Lower bounds from smaller clusters, for an exciton on a neutral double donor with hole mass 1 and electron mass 20 in a plane

Five point charges move in a continuous plane, with H = Σ pᵢ²/2mᵢ + Σᵢ<ⱼ qᵢqⱼ/rᵢⱼ and ħ = 1. Particles 1 to 5 have charges +2, −1, −1, −1, +1 and masses ∞, 20, 20, 20, 1. E is the bottom of the spectrum. No exclusion principle is imposed, as if identical particles were bosons or all had different internal states. Labels such as 12 name groups of particles. Bound E by splitting H.

Bounds are rounded outwards (lower ones down, upper ones up). Gaps, and percentages of them, come from the printed numbers.

If H is split into pieces, E is at least the sum of their ground energies. An attraction −g/r with kinetic energy νk²/2, where the momentum k is conjugate to the separation, has the ground energy −2g²/ν. An isolated pair has ν = 1/mᵢ + 1/mⱼ:
attracting pairs | g | ν | energy alone
12, 13, 14 | 2 | 0.05 | −160
25, 35, 45 | 1 | 1.05 | −40/21

Drop the repulsions (15, 23, 24, 34) and divide each particle's kinetic energy equally among its attractions. Rounded down, the pairs get ν₁₂ = ν₁₃ = ν₁₄ = 0.025; ν₂₅ = ν₃₅ = ν₄₅ = 0.3583, so E ≥ −2[3 × 4/0.025 + 3 × 1/0.3583] ≥ −976.75. Better, particle 2 gives all to 12; 3 gives all to 13; 4 gives all to 14; 5 gives 1/3 to 25, 1/3 to 35 and 1/3 to 45. Then ν₁₂ = ν₁₃ = ν₁₄ = 0.05; ν₂₅ = ν₃₅ = ν₄₅ = 1/3, and E ≥ −2[3 × 4/0.05 + 3 × 1/(1/3)] = −498.00. Letting each k mix in the other particles' momenta was found to gain under 2%.

A triple can also keep part of a repulsion. Each takes a positive part of the kinetic form, which fixes its three ν (rounded here, with their shares of the isolated values; the rest of each is spent in triples that lack that pair). Its energy is at least inf (hφ)/φ for its Hamiltonian h and any φ > 0 (Barta). Here log φ is a polynomial of 255 terms in compactified distances, and Bernstein expansions verify the infimum. With optimized shares:
123 (and likewise 124, 134): potential −0.96/r₁₂ − 0.96/r₁₃ + 1/r₂₃, with ν₁₂ = 0.02370 (47%), ν₁₃ = 0.02370 (47%), ν₂₃ = 0.04400 (44%). Its pair 12 alone would have −77.77, and the triple is above −85.585.
125 (and likewise 135, 145): potential −0.08/r₁₂ − 1/r₂₅ + (2/3)/r₁₅, with ν₁₂ = 0.002541 (5.1%), ν₂₅ = 0.349078 (33%), ν₁₅ = 0.332464 (33%). Its pair 25 alone would have −5.729, and the triple is above −6.623.
No attraction goes to 235, 245 or 345. So E ≥ −3 × 85.585 − 3 × 6.623 ≥ −276.63.

From above, 300 correlated Gaussians give E ≤ −260.69, in ball arithmetic. Relative to that energy:
pieces | E ≥ | gap | seconds
pairs, equal shares | −976.75 | 275% | –
pairs, tuned shares | −498.00 | 91% | –
triples | −276.63 | 6.1% | 49
Thus −276.63 ≤ E ≤ −260.69, from the row for triples. Triples close 93% of the gap that pairs leave.

The rest is uncertified. The triples' own trial energies add up to −271.46, so up to about 32% of their gap comes from bounding them, and the rest from the splitting. With the repulsions dropped, the best triples would give about −496. In the Gaussian state the repulsion is 7.76 (15) and 160 (23, 24, 34), or 71% of the pairs' gap of 237.31. Each triple's mean in that state exceeds its bound. The last column is the loss, relative to |E|, of the best splitting without that triple and its copies.
triple | mean | excess, over all copies | loss without it
123 (×3) | −81.571 | 12.042 | 80%
125 (×3) | −5.327 | 3.888 | 4.6%

The relaxations' optimal ⟨1/r⟩, beside the Gaussian state's:
pairs | coupling | triples' optimum | Gaussians
12, 13, 14 | −2 | 110 | 113
15 | +2 | 3.6 | 3.88
23, 24, 34 | +1 | 45 | 53.4
25, 35, 45 | −1 | 5.0 | 3.89